Effective mass along ∇x from the ground state's density, in a tetragonal lattice with space group P4₂/mnm

In the infinite continuum, H = −∇² + (∇²√ρ)/√ρ has ground state √ρ, where

ρ = 1 − 0.3 C₁ + 0.6 C₂
C₁ = cos x cos z + cos y cos z
C₂ = sin x sin y cos z

The coordinates are the phases of the reciprocal basis vectors, in which ∇² = ∂x² + ∂y² + 0.25∂z². For small k along ∇x the lowest band is φ|k|². Bound φ = m/m*, which is also a mean-field condensate's superfluid fraction at this density.

Bounds are rounded outwards (lower ones down, upper ones up). Percentages come from the printed numbers.

For periodic u, the state √ρ exp(iκ(x + u)) has energy κ²J, where J = ⟨ρ|∇(x + u)|²⟩ is a mean over the cell. The best u is exact to order κ², so φ = min J. Subdividing the cell proves 0.24 ≤ ρ ≤ 1.76, so φ ≥ 0.24. By Cauchy–Schwarz, any conserved current also gives a lower bound. A uniform one gives φ ≥ 1/⟨1/ρ⟩ ≥ 0.88, and straight streamlines (Leggett) the mean of each line's harmonic mean, φ ≥ 0.92. At fixed x, ρ averages to 1, so no u(x) improves on φ ≤ 1.

Any u has a residual r = ∇·ρ∇(x + u), and correcting it would lower J by exactly ⟨r (−∇·ρ∇)⁻¹ r⟩. Replacing ρ there by its extremes puts the minimum between J − R/0.24 and J − R/1.76, where R = ⟨r (−∇²)⁻¹ r⟩. These 14 waves are needed, with −∇²f = tf:

wave | t | mean square
f₁ = sin x cos z | 1.25 | 1/4
f₂ = cos x sin y cos z | 2.25 | 1/8
f₃ = sin y | 1 | 1/2
f₄ = sin x cos y | 2 | 1/4
f₅ = sin y cos 2z | 2 | 1/4
f₆ = sin x cos y cos 2z | 3 | 1/8
f₇ = sin 2x | 4 | 1/2
f₈ = cos 2x sin y | 5 | 1/4
f₉ = sin 2x cos 2z | 5 | 1/4
f₁₀ = cos x sin 2y | 5 | 1/4
f₁₁ = cos 2x sin y cos 2z | 6 | 1/8
f₁₂ = cos x sin 2y cos 2z | 6 | 1/8
f₁₃ = sin 2x cos 2y | 8 | 1/4
f₁₄ = sin 2x cos 2y cos 2z | 9 | 1/8

∇x·∇C₁ = −f₁ and ∇x·∇C₂ = f₂. So u = 0 has r = 0.3 f₁ + 0.6 f₂ and R = 0.3²×(1/4)/1.25 + 0.6²×(1/8)/2.25 ≈ 0.03800, giving 0.841 ≤ φ ≤ 0.979, which gains nothing from below. Next vary u in f₁ and f₂.

−∇·(C₁∇f₁) = (1/2) f₄ + (3/4) f₆ + (1/2) f₇ + (5/8) f₉
−∇·(C₂∇f₁) = (1/8) f₅ − (1/2) f₈ − (5/8) f₁₁
−∇·(C₁∇f₂) = (1/4) f₃ + (3/8) f₅ + (3/4) f₈ + (3/4) f₁₀ + (7/8) f₁₁ + (7/8) f₁₂
−∇·(C₂∇f₂) = (1/4) f₇ + (5/16) f₉ − (1/2) f₁₃ − (9/16) f₁₄

With coefficients c₁ and c₂, J = 1 − 0.15 c₁ − 0.15 c₂ + 0.3125 c₁² + 0.28125 c₂². Near its minimum, u = 0.24 f₁ + 0.27 f₂ has J ≈ 0.96200 and
r = −0.0075 f₂ + 0.02025 f₃ + 0.036 f₄ + 0.012375 f₅ + 0.054 f₆ − 0.0045 f₇ + 0.13275 f₈ − 0.005625 f₉ + 0.06075 f₁₀ + 0.160875 f₁₁ + 0.070875 f₁₂ + 0.081 f₁₃ + 0.091125 f₁₄.
Then R ≈ 0.002545 (its largest parts being 35% from f₈, 21% from f₁₁ and 8.1% from f₁₃), so 0.9513 ≤ φ ≤ 0.9606. The best u has the symmetry of ∇x·∇ρ, and all such waves up to a cutoff give:

symmetrized waves in u | J ≤ | φ ≥ | φ ≤ | width/(1 − φ) | time
5 with t ≤ 2.25 | 0.9617 | 0.9525 | 0.9604 | 19% | 1 ms
14 with t ≤ 5 | 0.9604 | 0.9556 | 0.9598 | 10% | 1 ms
31 with t ≤ 9 | 0.95919 | 0.95839 | 0.95908 | 1.7% | 1 ms
72 with t ≤ 16.25 | 0.95899 | 0.95882 | 0.95897 | 0.37% | 10 ms
159 with t ≤ 27 | 0.958940 | 0.958925 | 0.958938 | 0.032% | 15 ms
352 with t ≤ 46.25 | 0.95893534 | 0.95893442 | 0.95893521 | 0.0019% | 36 ms

So 1.04282332 ≤ m*/m ≤ 1.04282418. Second order in ρ − 1 gives 1 − 0.03800, which is provably too high, by about 7.5% of 1 − φ. Along ∇z, φ lies in [0.9853, 0.9854], so that direction is lighter.

Changing the modulation gives:

ρ | second order | certified φ
1 − 0.15 C₁ + 0.3 C₂ | 0.9905 | [0.9903, 0.9904]
1 + 0.6 C₂ | 0.9800 | [0.9792, 0.9793]
1 − 0.3 C₁ | 0.9820 | [0.9813, 0.9814]